A wire network of seven cells at flux 2/5 per square

· 1 · · · ·
2 3 4 5 6 7

Equal digits mark the unit squares of one cell, and thin wires follow the cells' outlines. With f = 2/5 flux quanta per square, bound the lowest eigenvalue λ of (−i d/ds − a)², where a is the vector potential along a wire and junctions are Kirchhoff. In a superconductor, λ sets the Little–Parks shift of Tc.

Bounds are rounded outwards (lower ones down, upper ones up). Percentages come from the printed bounds.

From the picture's lower left corner, the junctions are at A(1, 1), B(2, 1), C(3, 1), D(4, 1), E(5, 1), F(1, 0), G(2, 0), H(3, 0), I(4, 0), J(5, 0). A ring of length P whose flux is δ from an integer costs at least (2πδ/P)². Share out each wire's kinetic energy among rings:

cells enclosed | wires | P | flux | level | share | share×level ≥
1 | AB AB′ | 4 | 2/5 | π²/25 | 1/2 | 0.197
2 | AF AF′ | 4 | 2/5 | π²/25 | 1/2 | 0.197
3 | AB AF BG FG | 4 | 2/5 | π²/25 | 1/2 | 0.197
4 | BC BG CH GH | 4 | 2/5 | π²/25 | 1/2 | 0.197
5 | CD CH DI HI | 4 | 2/5 | π²/25 | 1/2 | 0.197
6 | DE DI EJ IJ | 4 | 2/5 | π²/25 | 1/2 | 0.197
7 | EJ EJ′ | 4 | 2/5 | π²/25 | 1/2 | 0.197
1, 2, 3, 4, 5, 6, 7 | AB′ AF′ BC CD DE EJ′ FG GH HI IJ | 16 | 14/5 | π²/1600 | 1/2 | 0.003

No wire's shares may exceed 1 in all, and each wire collects share×level from every ring through it. The phase θ is for later.

wire | cells beside it | ℓ | θ = 2πf∫x dy | share used | cost per probability
AB | 1, 3 | 1 | 0 | 1 | 0.197 + 0.197 = 0.394
AB′ | 1 | 3 | −4π/5 | 1 | 0.197 + 0.003 = 0.200
AF | 2, 3 | 1 | −4π/5 | 1 | 0.197 + 0.197 = 0.394
AF′ | 2 | 3 | 0 | 1 | 0.197 + 0.003 = 0.200
BC | 4 | 1 | 0 | 1 | 0.197 + 0.003 = 0.200
BG | 3, 4 | 1 | −8π/5 | 1 | 0.197 + 0.197 = 0.394
CD | 5 | 1 | 0 | 1 | 0.197 + 0.003 = 0.200
CH | 4, 5 | 1 | −12π/5 | 1 | 0.197 + 0.197 = 0.394
DE | 6 | 1 | 0 | 1 | 0.197 + 0.003 = 0.200
DI | 5, 6 | 1 | −16π/5 | 1 | 0.197 + 0.197 = 0.394
EJ | 6, 7 | 1 | −4π | 1 | 0.197 + 0.197 = 0.394
EJ′ | 7 | 3 | −24π/5 | 1 | 0.197 + 0.003 = 0.200
FG | 3 | 1 | 0 | 1 | 0.197 + 0.003 = 0.200
GH | 4 | 1 | 0 | 1 | 0.197 + 0.003 = 0.200
HI | 5 | 1 | 0 | 1 | 0.197 + 0.003 = 0.200
IJ | 6 | 1 | 0 | 1 | 0.197 + 0.003 = 0.200

The cheapest wire bounds the whole, so λ ≥ 0.200, set by AB′, AF′, BC, CD, DE, EJ′, FG, GH, HI and IJ. From above, London's trial state has constant modulus. If its phase winds (0, 0, 1, 0, 0, 1, 0) times around the cells, its loop currents 2πj obey Kirchhoff's equations, with lengths as resistances and winding − flux as the source:

4j₁ − j₃ = −2/5
4j₂ − j₃ = −2/5
−j₁ − j₂ + 4j₃ − j₄ = 1 − 2/5
−j₃ + 4j₄ − j₅ = −2/5
−j₄ + 4j₅ − j₆ = −2/5
−j₅ + 4j₆ − j₇ = 1 − 2/5
−j₆ + 4j₇ = −2/5

Thus j ≈ (−0.0788, −0.0788, 0.0847, −0.1036, −0.0992, 0.1069, −0.0733), and Σj×(right side) ≈ 0.2884. Times 4π², over the total length 22, this gives λ ≤ 0.5176. The windings (0, 0, 1, 0, 1, 0, 0) give the next-lowest value, 0.5352.

Solving on each wire gives an exact count. The levels below k² number Σ⌊kℓ/π⌋ plus the negative pivots of the Hermitian matrix with diagonal Σ cot kℓ and off-diagonals −Σexp(iθ)/sin kℓ.

Here every kℓ is below π, so only the pivots count.

k | pivots, A to J | count
0.6642 | 1.66, 2.81, 2.89, 2.92, 1.21, 1.35, 1.12, 0.715, 1.52, 0.0028 | 0
0.6643 | 1.66, 2.81, 2.89, 2.92, 1.20, 1.35, 1.12, 0.709, 1.52, −0.0060 | 1

The count gives 0.44116 ≤ λ ≤ 0.44130. The rings reach 45% of that upper bound, and London's exceeds it by 17%.

The three methods at this and other fields:

flux f | rings' bound, best shares | λ | London's bound | windings
1/20 | 0.00924 | 0.0143 to 0.0144 | 0.0145 | (0, 0, 0, 0, 0, 0, 0)
1/10 | 0.0368 | 0.0573 to 0.0574 | 0.0577 | (0, 0, 0, 0, 0, 0, 0)
1/5 | 0.120 | 0.222 to 0.223 | 0.231 | (0, 0, 0, 0, 0, 0, 0)
3/10 | 0.156 | 0.365 to 0.366 | 0.453 | (0, 0, 1, 0, 0, 0, 0)
2/5 | 0.200 | 0.44116 to 0.44130 | 0.518 | (0, 0, 1, 0, 0, 1, 0)
1/2 | 0.327 | 0.489 to 0.490 | 0.567 | (0, 0, 1, 0, 1, 0, 1)